Classical spins with off-diagonal terms on the kagome lattice, with J₁, Γ₁ and J₃

The infinite kagome lattice consists of the integer points (x, y) with x and y not both even, with metric R² = x² + xy + y². Each site has a classical unit vector S in three dimensions, and each pair of class 1 has the energy J₁ S·S′ − Γ₁ n_αn_β(S_αS′_β + S_βS′_α) and each pair of class 3 has the energy J₃ S·S′. For the separation (x, y) from S to S′, n is the shortest integer vector along (x + y, −x, −y), and α, β are the axes on which n is not zero.

class | R² | example | pairs per site
1 | 1 | (1,0) to (0,1) | 2
3 | 4 | (0,1) to (2,1), a site at its midpoint | 2

Bound the ground-state energy per site, E₀, for (J₁, Γ₁, J₃) = (−1, 3, 2), (3, 6, 1), (2, −2, 1) and (−6, −2, 1).

Decimal bounds are rounded outwards (lower ones down, upper ones up). Gaps come from the printed bounds.

The Luttinger–Tisza method relaxes |S| = 1 on every site to ⟨|S|²⟩ = 1 on average. The energy is then a quadratic form in Fourier modes, so E₀ ≥ min λ(k), where λ is the lowest eigenvalue of Λ = ½ Σ M e^(ik·r), summed over the separations r from one sublattice to another, with M the matrix of a bond S·MS′. Here k·r = ux + vy, and the sublattices are those of (0,1), (1,0) and (1,1). The nonzero upper entries are
Λ(1x,1x) = Λ(1y,1y) = Λ(1z,1z) = J₃(cos 2u + cos(2u−2v))
Λ(1x,2x) = Λ(1y,2y) = Λ(1z,2z) = J₁ cos(u−v)
Λ(1x,3x) = Λ(1y,3y) = Λ(1z,3z) = J₁ cos u
Λ(1x,3y) = Λ(1y,3x) = Γ₁ cos u
Λ(1y,2z) = Λ(1z,2y) = Γ₁ cos(u−v)
Λ(2x,2x) = Λ(2y,2y) = Λ(2z,2z) = J₃(cos(2u−2v) + cos 2v)
Λ(2x,3x) = Λ(2y,3y) = Λ(2z,3z) = J₁ cos v
Λ(2x,3z) = Λ(2z,3x) = Γ₁ cos v
Λ(3x,3x) = Λ(3y,3y) = Λ(3z,3z) = J₃(cos 2u + cos 2v)

Symmetric points of the zone, with some exact eigenvalues, are:
k₁ = (0°, 0°): 2J₃ − J₁ − Γ₁ (×3), and six more
k₂ = (90°, 0°): −2J₃ (×3), −J₁ − Γ₁, −J₁, J₁ − Γ₁, Γ₁ − J₁, J₁, J₁ + Γ₁
k₃ = (−60°, 60°): (J₁ + Γ₁ − 2J₃)/2 (×3), and six more

For (−1, 3, 2), the largest singular value of M is 4 in class 1 and 2 in class 3, so term by term E₀ ≥ −2·4 − 2·2 = −12.
In floating point, λ = −0.6533, −4, −5.2247 at the symmetric points. The least found is −5.2247, at k₃. A grid of N steps along each reciprocal period misses at most B(2π/N)²/8, where B sums bounds on Λ's second derivatives in those phases. With B = 12, the grids N = 8, 64, 8192 (refined only where needed, in interval arithmetic) have the least λ = −5.1019, −5.2227, −5.2247, and so prove E₀ ≥ −6.03, −5.238, −5.2248, in 0.3 s.
Noncoplanar spins, optimized in the 9-site cell with periods (2,2), (−2,4) (directions not listed), have energies per site, coupling by coupling, of (−0.3335, −2.2340, −1.9558) and E ≤ −4.5233. So −5.2248 ≤ E₀ ≤ −4.5233. Relative to the size of the upper bound, the gaps were 165% (terms) and 16% (Luttinger–Tisza).

For (3, 6, 1), the largest singular value of M is 9 in class 1 and 1 in class 3, so term by term E₀ ≥ −2·9 − 2·1 = −20.
Here λ = −7, −9, −17/2 at the symmetric points. The least found is −9, at k₂. With B = 13, the grids N = 8, 64, 8192 each have the least λ = −9, and so prove E₀ ≥ −10.1, −9.016, −9.0001, in 0.3 s. The eigenvector at (90°, 0°) would need |S|² = (0, 3/2, 3/2) on the sublattices.
Noncoplanar spins, optimized in the 12-site cell with periods (4,0), (0,4) (directions not listed), have energies (−2.86632, −5.73175, 0) and E ≤ −8.5980. So −9.0001 ≤ E₀ ≤ −8.5980. The gaps were 133% (terms) and 4.7% (Luttinger–Tisza).

For (2, −2, 1), the largest singular value of M is 4 in class 1 and 1 in class 3, so term by term E₀ ≥ −2·4 − 2·1 = −10.
Here λ = −3.4641, −4, −3.7913 at the symmetric points. The least found is −4.1048, at k = (89.6°, 44.8°). With B = 8, the grids N = 8, 64, 8192 each have the least λ = −4.1048, and so prove E₀ ≥ −4.73, −4.1145, −4.1049, in 0.8 s. The eigenvector there would need |S|² = (0.854, 1.292, 0.854) on the sublattices.
Noncoplanar spins, optimized in the 9-site cell with periods (2,2), (−2,4) (directions not listed), have energies (−1.924328, −0.909475, −0.951996) and E ≤ −3.7857. So −4.1049 ≤ E₀ ≤ −3.7857. The gaps were 164% (terms) and 8.4% (Luttinger–Tisza).

For (−6, −2, 1), the largest singular value of M is 8 in class 1 and 1 in class 3, so term by term E₀ ≥ −2·8 − 2·1 = −18.
Here λ = −12.7178, −8, −5 at the symmetric points. The least found is −12.7178, at k₁. With B = 12, the grids N = 8, 64, 8192 each have the least λ = −12.717798, and so prove E₀ ≥ −13.65, −12.733, −12.7178, in 0.1 s.
Noncoplanar spins with periods (2,0), (0,2), pointing along [−1109,−1109,−1241] at (1,0); [−1109,−1241,−1109] at (0,1); [−1241,−1109,−1109] at (1,1), have energies (−11.947726, −2.770071, 2) and E ≤ −12.7177. So −12.7178 ≤ E₀ ≤ −12.7177. The gaps were 42% (terms) and 0.00079% (Luttinger–Tisza, all from the grid and rounding).